Three spin-½ fermions in a lattice of three wells, in one dimension

Three spin-½ fermions (ħ = m = 1) move in the continuum between hard walls at x = ±3, in the potential v(x) = −cos(πx). They have the Rydberg-dressed repulsion w(r) = 2/[1 + (r/2)⁶]. E is the lowest doublet, and E′ the lowest quartet.

Bounds, including those on w and one-particle levels, are rounded outwards (lower ones down, upper ones up). Gaps come from the printed numbers.

The lowest one-particle levels are:
orbital | free wavenumber | energy to first order in v | certified at least
1 | (1/6)π | 0.137 + 0 | 0.025
2 | (1/3)π | 0.548 + 0 | 0.379
3 | (1/2)π | 1.234 − 0.500 | 0.709
4 | (2/3)π | 2.193 + 0 | 2.310
5 | (5/6)π | 3.427 + 0 | 3.480
6 | π | 4.935 + 0 | 4.917
Dropping w gives E ≥ 2 × 0.025 + 0.379 = 0.429, and w ≥ w(6) ≥ 0.002 for each of three pairs raises that to 0.435.

A preliminary trial state gives E ≤ 3.02. Bazley's inequality w ≥ P[P(w + c)⁻¹P]⁻¹P − c holds for any projection P and shift c > 0. If P keeps the orbital products with energy under the cutoff 3.02 + 3c, all others stay at or above 3.02, and a finite matrix gives the bound. Projected singly, the pairs in the orbitals (1,1,2), even or odd under exchange, would trade means for harmonic means:
pair | number | ⟨w⟩ | 1/⟨1/(w + 0.5)⟩ − 0.5
(1,1) even | 1 | 1.555 | 1.183
(1,2) odd | 1.5 | 1.168 − 0.412 ≈ 0.756 | 0.430
(1,2) even | 0.5 | 1.168 + 0.412 ≈ 1.580 | 1.316
First order is about 0.429 + 1.555 + 1.5 × 0.756 + 0.5 × 1.580 ≈ 3.908. The cutoff 4.52 keeps 23 doublets and gives 2.966. The best trial state's main configurations in the first eight orbitals have these uncertified weights.
orbitals | energy | in that matrix's lowest state | in the best trial state
(1,1,2) | 2 × 0.025 + 0.379 = 0.429 | 0.5799 | 0.5782
(1,2,3) | 0.025 + 0.379 + 0.709 = 1.113 | 0.3856 | 0.3947
(1,1,4) | 2 × 0.025 + 2.310 = 2.360 | 0.0186 | 0.0143
(1,2,5) | 0.025 + 0.379 + 3.480 = 3.884 | 0.0072 | 0.0045
(1,3,4) | 0.025 + 0.709 + 2.310 = 3.044 | 0.0047 | 0.0032
(3,3,4) | 2 × 0.709 + 2.310 = 3.728 | 0.0026 | 0.0012
(1,1,6) | 2 × 0.025 + 4.917 = 4.967 | left out | 0.0009
all others | – | 0.0014 | 0.0030

Rayleigh–Ritz gives upper bounds, and gaps are relative to w's effect, 2.59.
c | cutoff | states | lower | upper | gap | time
0.5 | 4.52 | 23 | 2.966 | 3.033 | 2.6% | 60 ms
2 | 9.02 | 68 | 3.0145 | 3.0184 | 0.15% | 60 ms
5 | 18.02 | 218 | 3.01718 | 3.01737 | 0.0073% | 0.10 s
10 | 33.02 | 560 | 3.0173081 | 3.0173161 | 0.00031% | 0.32 s
At the fixed cutoff 18.02, c = 0.25 gives 3.01642, c = 2.5 gives 3.01706, c = 5 gives 3.01718 and c = 5.5 gives only the omitted states' 18.02 − 3 × 5.5 = 1.52. Altogether 3.0173081 ≤ E ≤ 3.0173161.

The same method encloses the other state.
state | bound without w | main orbitals and weight | lower | upper | minus E
lowest quartet | 1.113 | (1,2,3), 94% | 3.4222311 | 3.4222329 | [0.4049150, 0.4049248]

Other repulsions give:
w | E | E′ − E
0.2/[1 + (r/2)⁶] | [0.76169, 0.76170] | [0.59995, 0.59997]
0.5/[1 + (r/2)⁶] | [1.20336, 1.20337] | [0.52057, 0.52059]
1/[1 + (r/2)⁶] | [1.85156, 1.85157] | [0.45742, 0.45744]
3/[1 + (r/2)⁶] | [4.11401, 4.11403] | [0.36086, 0.36089]